Density-matrix bounds for triplet BeB⁻ as its bond stretches, (6e, 8o)

The bond length is set to r = 1.6, 1.86, 2.2, 2.7, 3.2, 3.7 and 4.7 Å. At each point H is the Coulomb Hamiltonian of 6 electrons in the 8 natural orbitals of a ³A₂ CASSCF/def2-SVP solution, with 2 inner orbitals (2 a₁) kept full. This finite model is defined by its integrals in double precision, and its lower bounds say nothing about the continuum.

Orbitals at 1.86 Å (C2v labels; main atomic weights):
1 (a₁): σ; B 2s 61%, Be 2s 28%
2 (a₁): mixed σ; Be 2s 38%, B 2s 28%, B 2p 24%
3 (b₁), 4 (b₂): π; B 2p 75%, Be 2p 24%
5 (a₁): σ; B 2p 54%, Be 2p 28%
6 (b₁), 7 (b₂): π*; Be 2p 73%, B 2p 25%
8 (a₁): σ*; Be 2p 56%, Be 2s 16%

E(r) is H's lowest triplet eigenvalue, in millihartree (mEh) from −39.055 hartree. The correlation energy will mean its depth below Φ, the high-spin determinant of these orbitals with most weight in that state. How do the lower bounds hold up along this path, and what do they prove about its shape?

Energy bounds are rounded outwards (lower ones down, upper ones up). The gaps and percentages that follow come from the printed numbers.

⟨H⟩ is linear in the one- and two-electron density matrices (the moments), so its minimum under conditions that every state obeys is a lower bound, here certified in interval arithmetic. The minimizing moments are called the optimum. With annihilators a, occupations n = a†a and their total N, ⟨B†B⟩ ≥ 0 for any linear combination B of monomials aa (D), a†a† (Q) or a†a (G). For aaa (T1) or a†aa (T2), the three-electron terms cancel in ⟨B†B + BB†⟩ ≥ 0. With S_z = S = 1, the sum rules are ⟨X(N↑ − 4)⟩ = ⟨X(N↓ − 2)⟩ = ⟨XS₊⟩ = 0 for X = 1 or a†a.

Full CI gives the trial state Ψ (³A₂), which is numerically exact, so the gaps below are the lower bounds' own slack.
r | natural occupations | weight of Φ | correlation energy | E ≤
1.6 Å | 1.96 1.61 0.98 0.98 0.37 0.04 0.04 0.01 | 0.75 | 110 | −89.135
1.86 Å | 1.96 1.67 0.97 0.97 0.30 0.06 0.06 0.02 | 0.77 | 109 | −109.294
2.2 Å | 1.94 1.73 0.96 0.96 0.23 0.07 0.07 0.03 | 0.79 | 103 | −97.44
2.7 Å | 1.93 1.79 0.96 0.96 0.15 0.09 0.09 0.04 | 0.81 | 88.4 | −68.88
3.2 Å | 1.93 1.81 0.99 0.99 0.10 0.07 0.07 0.04 | 0.85 | 68.5 | −48.51
3.7 Å | 1.94 1.81 1.00 1.00 0.07 0.07 0.07 0.05 | 0.87 | 59.7 | −39.44
4.7 Å | 1.94 1.80 1.00 1.00 0.07 0.07 0.06 0.06 | 0.87 | 59.2 | −33.41

Lower bounds, with each gap as a share of the correlation energy:
r | DQ | DQG | DQG+T1 | DQG+T1+T2
1.6 Å | −506 (379%) | −107.89 (17%) | −101.79 (12%) | −90.566 (1.3%)
1.86 Å | −599 (449%) | −130.9 (20%) | −124.21 (14%) | −111.110 (1.7%)
2.2 Å | −678 (564%) | −123.0 (25%) | −115.26 (17%) | −100.15 (2.6%)
2.7 Å | −756 (777%) | −97.8 (33%) | −90.0 (24%) | −73.58 (5.3%)
3.2 Å | −816 (1120%) | −76.5 (41%) | −69.8 (31%) | −55.79 (11%)
3.7 Å | −892 (1428%) | −58.48 (32%) | −53.77 (24%) | −44.28 (8.1%)
4.7 Å | −1019 (1665%) | −49.33 (27%) | −46.09 (21%) | −38.76 (9.0%)
mean seconds | 0.4 | 0.5 | 1 | 6.5

Next is the DQG optimum, uncertified. An eigenvalue is the least value of a condition's mean square over B with coefficients of norm 1 (– if above −10⁻⁵). At 1.86 Å, 2.2 Å, 2.7 Å, 3.2 Å, 3.7 Å and 4.7 Å another triplet is so close that the optimum may resemble a mixture of states.
r | DQG gap | largest difference from Ψ's occupations | T1 eigenvalue | T2 eigenvalue | gap closed by T1
1.6 Å | 18.755 | 0.065 | −0.021 | −0.030 | 33%
1.86 Å | 21.606 | 0.12 | −0.021 | −0.039 | 31%
2.2 Å | 25.56 | 0.20 | −0.027 | −0.047 | 30%
2.7 Å | 28.92 | 0.31 | −0.037 | −0.055 | 27%
3.2 Å | 27.99 | 0.34 | −0.041 | −0.056 | 24%
3.7 Å | 19.04 | 0.27 | −0.039 | −0.057 | 25%
4.7 Å | 15.92 | 0.16 | −0.085 | −0.089 | 20%

At 1.86 Å, Ψ has the leading weights |22110000⟩ 0.774, |20112000⟩ 0.108, |21011100⟩ 0.020 (digits are occupations of that point's natural orbitals, in order). The DQG optimum violates T2, for example on orbitals 1 [σ], 2 [mixed σ] and 5 [σ]. Take B₁ = a†₁↓a₅↓a₅↑ and B₂ = a†₁↓a₂↓a₂↑ (braces are anticommutators).
rounded mean of | Ψ | DQG
{B₁†, B₁} = (1−n₁↓)n₅↑n₅↓ + n₁↓(1−n₅↑)(1−n₅↓) = n₁↓ − n₁↓n₅↑ − n₁↓n₅↓ + n₅↑n₅↓ | 0.802 | 0.691
{B₂†, B₂} = (1−n₁↓)n₂↑n₂↓ + n₁↓(1−n₂↑)(1−n₂↓) | 0.133 | 0.093
{B₁†, B₂} = [(1−n₁↓) + n₁↓]a†₅↑a†₅↓a₂↓a₂↑ = a†₅↑a†₅↓a₂↓a₂↑ | −0.298 | −0.274
In the last column the cross term's size exceeds the Cauchy–Schwarz limit √(0.691×0.093) = 0.254. For B = B₁ + 3B₂, ⟨B†B + BB†⟩ = 0.691 + 9×0.093 − 6×0.274 = −0.116, against 0.211 in Ψ. Alone, this 2×2 block gives E ≥ −130.7, closing 0.9% of the gap.

That optimum also violates T1, for example on orbitals 1 [σ], 4 [π] and 7 [π*]. For B = a₇↑a₄↑a₁↓, {B†, B} = n₁↓n₄↑n₇↑ + (1−n₁↓)(1−n₄↑)(1−n₇↑) = 1 − n₁↓ − n₄↑ − n₇↑ + n₁↓n₄↑ + n₁↓n₇↑ + n₄↑n₇↑ has the mean 0.008 in Ψ, but −0.009 in that optimum. Alone, this inequality gains next to nothing.

At 2.7 Å, where the DQG gap is largest in mEh, Ψ has the leading weights |22110000⟩ 0.814, |20112000⟩ 0.030, |21011100⟩ 0.021. The DQG optimum violates T2, for example on orbitals 1 [σ] and 2 [σ*]. For B = a†₁↓a₂↑a₁↑, {B†, B} = n₁↑(1−n₁↓)n₂↑ + (1−n₁↑)n₁↓(1−n₂↑) = n₁↓ − n₁↑n₁↓ + n₁↑n₂↑ − n₁↓n₂↑ has the mean 0.011 in Ψ, but −0.009 in that optimum. Alone, this inequality gains next to nothing.

That optimum also violates T1, for example on orbitals 1 [σ], 3, 4 [π] and 6, 7 [π*]. Take B₁ = a₇↑a₃↑a₁↓ and B₂ = a₆↑a₄↑a₁↓.
rounded mean of | Ψ | DQG
{B₁†, B₁} = n₁↓n₃↑n₇↑ + (1−n₁↓)(1−n₃↑)(1−n₇↑) = 1 − n₁↓ − n₃↑ − n₇↑ + n₁↓n₃↑ + n₁↓n₇↑ + n₃↑n₇↑ | 0.039 | 0.037
{B₂†, B₂} = n₁↓n₄↑n₆↑ + (1−n₁↓)(1−n₄↑)(1−n₆↑) | 0.039 | 0.037
{B₁†, B₂} = [n₁↓ + (1−n₁↓)]a†₃↑a†₇↑a₆↑a₄↑ = a†₃↑a†₇↑a₆↑a₄↑ | 0.023 | 0.048
In the last column the cross term's size exceeds the Cauchy–Schwarz limit √(0.037×0.037) = 0.037. For B = B₁ − B₂, ⟨B†B + BB†⟩ = 0.037 + 0.037 − 2×0.048 = −0.022, against 0.032 in Ψ. Alone, this 2×2 block gains next to nothing.

At 4.7 Å, Ψ has the leading weights |22110000⟩ 0.874, |20112000⟩ 0.033, |20110200⟩ 0.033. The DQG optimum violates T1, for example on orbitals 3, 4 [B 2pπ] and 8 [σ*]. For B = a₈↑a₄↑a₃↑, {B†, B} = n₃↑n₄↑n₈↑ + (1−n₃↑)(1−n₄↑)(1−n₈↑) = 1 − n₃↑ − n₄↑ − n₈↑ + n₃↑n₄↑ + n₃↑n₈↑ + n₄↑n₈↑ has the mean 0.028 in Ψ, but −0.021 in that optimum. Alone, this inequality, the better of two tried, gives E ≥ −49.26, closing 0.4% of the gap.

One point's lower bound and another's upper bound enclose E(4.7 Å) − E(1.86 Å), which the trial energies put at 75.884.
conditions | at least | at most | width over that
DQG | −49.33 − (−109.294) = 59.964 | −33.41 − (−130.9) = 97.49 | 49%
DQG+T1 | −46.09 − (−109.294) = 63.204 | −33.41 − (−124.21) = 90.8 | 36%
DQG+T1+T2 | −38.76 − (−109.294) = 70.534 | −33.41 − (−111.110) = 77.7 | 9.4%
DQG+T1+T2 proves that 1.86 Å is the lowest of these points in this orbital space, whereas DQG+T1 cannot rule out 2.2 Å.